When do the charges 5 and −6 bind the state (0,0,0)?

An electron in ℝ³ has H = −½Δ − 5/r_A + 6/r_B in atomic units, with A and B fixed R apart. In ξ = (r_A+r_B)/R and η = (r_B−r_A)/R, that state has axial angular momentum m = 0, no node in ξ and no node in η. We enclose the critical distance R* beyond which its energy E is negative.

Bounds are rounded outwards (lower ones down, upper ones up). Gaps and percentages come from the printed bounds, and the last table's shares are rounded down.

Far apart it is A's n = 1 parabolic state with n₁ = 0 and n₂ = 0, and E ≈ −25/2 + 6/R, whose first two terms cancel at R = 0.48. By scaling, a level once bound stays so as R grows. At zero energy, 2r_Ar_B·H splits into X = −∂(ξ²−1)∂ + Rξ and Y = −∂(1−η²)∂ − 11Rη. The state is bound exactly when X's lowest eigenvalue α and Y's lowest β have α + β < 0.
Put κ² = 2R and x = κ(ξ−1). Expand in Laguerre functions, f = e^(−x/2) Σ cₖLₖ(x). X is the diagonal κ(2k+1) + κ²/2 + ¼, plus D†D with D = x d/dx + ½. D†D is a sum of squares, Σ ¼[k·cₖ₋₁ − (k+1)cₖ₊₁]². On series Σ (2l+1)uₗPₗ(η) of Legendre polynomials, Y has the form Σ [(2l+1)(l²+l−11R)uₗ² + 11R(l+1)(uₗ−uₗ₊₁)²]. Dropping squares lowers every eigenvalue, setting coefficients to zero raises it, and the negative pivots of Gaussian elimination count a form's negative eigenvalues. Forms are shown rounded, but their pivots come from the exact ones.

Take κ = 0.83, so R = 0.34445, and drop the squares that reach k ≥ 4 or l ≥ 4. X − 1.6 leaves a tail ≥ 6.46 and
−0.1756c₀² + 1.484c₁² + 3.144c₂² + 4.804c₃² + 0.25c₁² + 0.25(c₀ − 2c₂)² + 0.25(2c₁ − 3c₃)²,
with the pivots 0.0745 (c₀), 2.73 (c₁), 0.786 (c₂), 6.23 (c₃), so α ≥ 1.6. Y + 1.6 leaves a tail ≥ 17.8 and this matrix:
l | diagonal | to l+1 | pivot
0 | 1.6 | −3.789 | 1.60
1 | 10.8 | −7.578 | 1.83
2 | 38 | −11.37 | 6.58
3 | 80.04 | – | 60.4
With no negative pivot, β ≥ −1.6, so R* ≥ 0.34445.

Take κ = 0.85, so R = 0.36125, and zero the coefficients with k ≥ 4 or l ≥ 4. X − 1.68 leaves the form
−0.2188c₀² + 1.481c₁² + 3.181c₂² + 4.881c₃² + 0.25c₁² + 0.25(c₀ − 2c₂)² + 0.25(2c₁ − 3c₃)² + 0.25(3c₂)² + 0.25(4c₃)²,
with the pivots 0.0313 (c₀), 2.73 (c₁), −1.57 (c₂), 10.3 (c₃), so α < 1.68. Y + 1.68 leaves this matrix:
l | diagonal | to l+1 | pivot
0 | 1.68 | −3.974 | 1.68
1 | 11.04 | −7.948 | 1.64
2 | 38.4 | −11.92 | −0.0956
3 | 95.76 | – | 1583
With one negative pivot, β < −1.68, so R* < 0.36125.

With R tuned, longer cuts close in on R*:
Laguerre terms | Legendre terms | R* ≥ | R* < | gap/R* | time
2 | 2 | 0.207 | 0.417 | 59% | 8 ms
3 | 3 | 0.340 | 0.360 | 5.6% | 10 ms
4 | 4 | 0.3533 | 0.3581 | 1.3% | 10 ms
6 | 4 | 0.35646 | 0.35728 | 0.23% | 20 ms
9 | 5 | 0.357126 | 0.357144 | 0.0050% | 20 ms
13 | 5 | 0.3571363 | 0.3571396 | 0.00092% | 30 ms
19 | 6 | 0.357139112 | 0.357139142 | 8.4×10⁻⁶% | 50 ms
The estimate 0.48 was 34% too large.

Past 0.357, separation at E < 0 encloses the energy:
R | E | share of −25/2, at least | large-R series
0.39 | [−0.417, −0.416] | 3.3% | 2.88
0.46 | [−1.43, −1.42] | 11% | 0.543
0.57 | [−2.95, −2.94] | 23% | −1.97
0.71 | [−4.50, −4.49] | 35% | −4.05
1.1 | [−7.14, −7.13] | 57% | −7.05
1.8 | [−9.18, −9.17] | 73% | −9.17